Bounds from closed walks for the Hubbard model of poly(peri-naphthalene)

An infinite chain of C10H4 units is modelled by one π orbital on each of the sites A, B, C, D, E, F, G, L, M, O (carbon). Each cell's bonds, with the far end's cell offset in brackets, are of five types:
  α: A–B, C–D, G–L, M–O, with t = 2.4
  β: A–F, D–E, E–G, F–O, with t = 2.4
  γ: B–C, L–M, with t = 2.4
  δ: E–F, with t = 2.4
  ζ: D–A(1), G–O(1), with t = 2.2
Coordination numbers are 3 for A, D, E, F, G and O, and 2 for B, C, L and M.

  H = −Σ_bonds t T_ij + Σ_sites U d_i,

with T_ij = Σ_σ (c†_iσ c_jσ + h.c.), n_i = n_i↑ + n_i↓ and d_i = n_i↑ n_i↓. Here U = 5. Energies are in eV. There is n = 1 electron per site, and e is the ground-state energy per site. What do closed walks prove about e and ⟨d⟩?

Bounds are rounded outwards (lower ones down, upper ones up). Gaps come from the printed bounds, as does the percentage after “at least”, which is rounded down.

The Langer–Mattis bound. The lattice is bipartite, with A, C, E, L and O on one side and B, D, F, G and M on the other, so averaging over particle–hole conjugation makes every ⟨n_iσ⟩ = ½. Then b_iσ = (2n_i,−σ − 1)c_iσ has {b, b†} = 1 and ⟨{c, b†}⟩ = 0, so c and b obey Pauli's principle as two orbitals would. Since d = (c†b + b†c)/4 + n_σ/2, H is quadratic in them apart from U/4 per site, and a level ε of the hopping matrix gives the block [[ε, 0.625], [0.625, 0]] for each spin. Filling the negative levels gives
  e ≥ 1.25 − avg √(ε² + 1.5625),
where avg is the mean over that matrix's spectrum. The Fermi sea in a staggered magnetic field ±Δ has ⟨d_i⟩ = ¼ − m_i², m_i being its staggered shift of ⟨n_i↑⟩. With |U|m² ≥ 2Δm − Δ²/|U|,
  e ≤ 1.25 + Δ²/5 − avg √(ε² + Δ²).

Let w count the walks of j steps to each site, weighted by the product of their t. Then Σw², averaged over the start, is M_2j = avg ε^2j.
  From A (and likewise D, G and O), by j:
    1: 2.4 on B, F; 2.2 on D(−1). Σw² = 16.36.
    2: 16.36 on A; 5.76 on C, E, O; 5.28 on C(−1), E(−1). Σw² = 422.9392.
    3: 66.912 on F; 61.336 on D(−1); 53.088 on B; 27.648 on D; 25.344 on G(−1); 13.824 on G, M; 12.672 on B(−1), F(−1). Σw² ≈ 13168.
  From B (and likewise C, L and M), by j:
    1: 2.4 on A, C. Σw² = 11.52.
    2: 11.52 on B; 5.76 on D, F; 5.28 on D(−1). Σw² = 226.944.
    3: 53.088 on A; 41.472 on C; 27.648 on E; 13.824 on O; 12.672 on C(−1), E(−1), A(1). Σw² ≈ 5975.5.
  From E (and likewise F), by j:
    1: 2.4 on D, F, G. Σw² = 17.28.
    2: 17.28 on E; 5.76 on A, C, L, O; 5.28 on A(1), O(1). Σw² = 487.0656.
    3: 69.12 on F; 66.912 on D, G; 27.648 on B, M; 25.344 on F(1); 12.672 on D(−1), G(−1), B(1), M(1). Σw² ≈ 16545.
Carried on to j = 6, this gives M_2 = (4 × 16.36 + 4 × 11.52 + 2 × 17.28)/10 = 14.608, M_4 = (4 × 422.9392 + 4 × 226.944 + 2 × 487.0656)/10 = 357.3664, M_6 ≈ 10966, M_8 ≈ 374920, M_10 ≈ 13586000 and M_12 ≈ 509550000. Numbers marked ≈ are rounded from exact fractions, which the later steps use.

In x = ε², the square root has negative even derivatives and positive odd ones. So Gauss's quadrature overestimates its mean, and Radau's, with an extra node at x = 0, underestimates it.
  One Gauss node, at M_2: e ≥ 1.25 − √(14.608 + 1.5625) ≥ −2.7713.
  One Radau node, at M_4/M_2 ≈ 24.464 with weight M_2²/M_4 ≈ 0.59713, and Δ = 1.4: 1.25 + 0.392 − (0.40287) × 1.4 − (0.59713)√(24.464 + 1.96) gives e ≤ −1.9915.
More nodes are zeros of the orthogonal polynomials P_(j+1) = εP_j − a_j P_(j−1), with a_j = 14.608, ≈9.8557, ≈15.447, ≈8.0419, ≈13.410, ≈7.1407. An equation with ≈ has rounded coefficients, and the nodes solve the exact one. Each sum is of weight × square root, and its bound is certified from unrounded values.
  Gauss, to M_6: x² − 39.91x + 225.64 ≈ 0 at 6.81875 and 33.09153; 0.70352 × 2.89504 + 0.29648 × 5.88677 ≈ 3.78203, so e ≥ −2.5321.
  Radau, to M_8, Δ = 0.96: x² − 47.952x + 422.38 ≈ 0 at 11.62803 and 36.32418; 0.18765 × 0.96000 + 0.60333 × 3.54255 + 0.20902 × 6.10293 ≈ 3.59311, so e ≤ −2.1587.
  Gauss, to M_10: x³ − 61.362x² + 957.56x − 3025.8 ≈ 0 at 4.22505, 18.56853 and 38.56832; 0.48491 × 2.40573 + 0.36535 × 4.48676 + 0.14974 × 6.33489 ≈ 3.75439, so e ≥ −2.5044.
  Radau, to M_12, Δ = 0.69: x³ − 68.503x² + 1300x − 6041.9 ≈ 0 at 6.90996, 22.19164 and 39.40100; 0.09367 × 0.69000 + 0.50369 × 2.71773 + 0.27525 × 4.76107 + 0.12739 × 6.31483 ≈ 3.54846, so e ≤ −2.2032.
Walks of 16 steps give −2.4991 ≤ e ≤ −2.2137, and of 24 steps give −2.4960 ≤ e ≤ −2.2192, and of 32 steps give −2.4958 ≤ e ≤ −2.2212, in <0.1 s. By Radau's rule the lower formula is at most −2.4956.

Anderson's bound instead spreads one cell of H − μN over equivalent terms of an operator h on the sites B0 C0 D0 E0 F0 A1 (I) and C0 D0 E0 F0 G0 A1 (II), numbered from 1, and takes its lowest level over all particle numbers. Sites are named by position, so B1 is site B of cell 1. The best weights, at μ = 2.5, round to
  h on I = −7.95 T_23 − 3.6 T_34 − 4.8 T_12 − 0.13 T_45 − 3.12 T_36 + 13.54 d_3 + 0.6 d_6 + 3.45 d_1 + 15.78 d_2 + 1.4 d_4 − 0.18 d_5 − 6.77 n_3 − 0.3 n_6 − 1.73 n_1 − 7.89 n_2 − 0.7 n_4 + 0.09 n_5.
  h on II = −1.65 T_12 − 3.77 T_23 − 2.23 T_35 − 2.27 T_34 − 1.28 T_26 + 6.11 d_2 − 0.25 d_6 + 0.77 d_1 + 8.78 d_3 − 3.06 n_2 + 0.13 n_6 − 0.38 n_1 − 4.39 n_3.
With 0, 1, 2, … electrons the lowest levels are about 0.00, −16.77, −28.95, −32.13, −34.56, −34.815, −34.816, −34.815, −34.56, −32.13, −28.96, −16.78, −0.01 on I; 0.00, −8.48, −14.54, −16.01, −17.282, −17.282, −17.282, −17.277, −17.272, −15.99, −14.52, −8.47, 0.01 on II. The proved minima give e ≥ [−34.8156 − 17.2823 + 2.5 × 10]/10 ≥ −2.7098. A separate certificate, not shown, has less rounded coefficients, and its own minima over all particle numbers give −2.7093.
Below, U varies, and the best bounds' gap is relative to |upper bound|.
U | Langer–Mattis | cluster | upper bound | gap
1.25 | −3.1815 | −3.4961 | −3.1515 | 0.95%
2.5 | −2.9238 | −3.2142 | −2.8398 | 3.0%
5 | −2.4958 | −2.7093 | −2.2212 | 12%
10 | −1.8907 | −1.9259 | −1.3407 | 41%
20 | −1.2269 | −1.0733 | −0.7132 | 50%
The cluster is better at U = 20. At large U the two formulas tend to −29.216/|U| and −14.608/|U|.

At U = 5, a matrix-product state of bond dimension 100 improves the upper bound to −2.3470, so at least 45% of the gap between the two 32-step bounds lies on the upper side. Thus −2.4958 ≤ e ≤ −2.3470 eV. The lower bound comes from walks of 32 steps, by a separate certificate that is not shown. Since e is concave in U with slope ⟨d⟩, the chord to U = 10 gives ⟨d⟩ ≥ (−1.8907 + 2.3470)/5 ≥ 0.091, and that to U = 1.25 gives ⟨d⟩ ≤ (−2.3470 + 3.1815)/3.75 ≤ 0.223. Uncertified, the lower formula's slope is 0.151, and the best trial state has 0.186.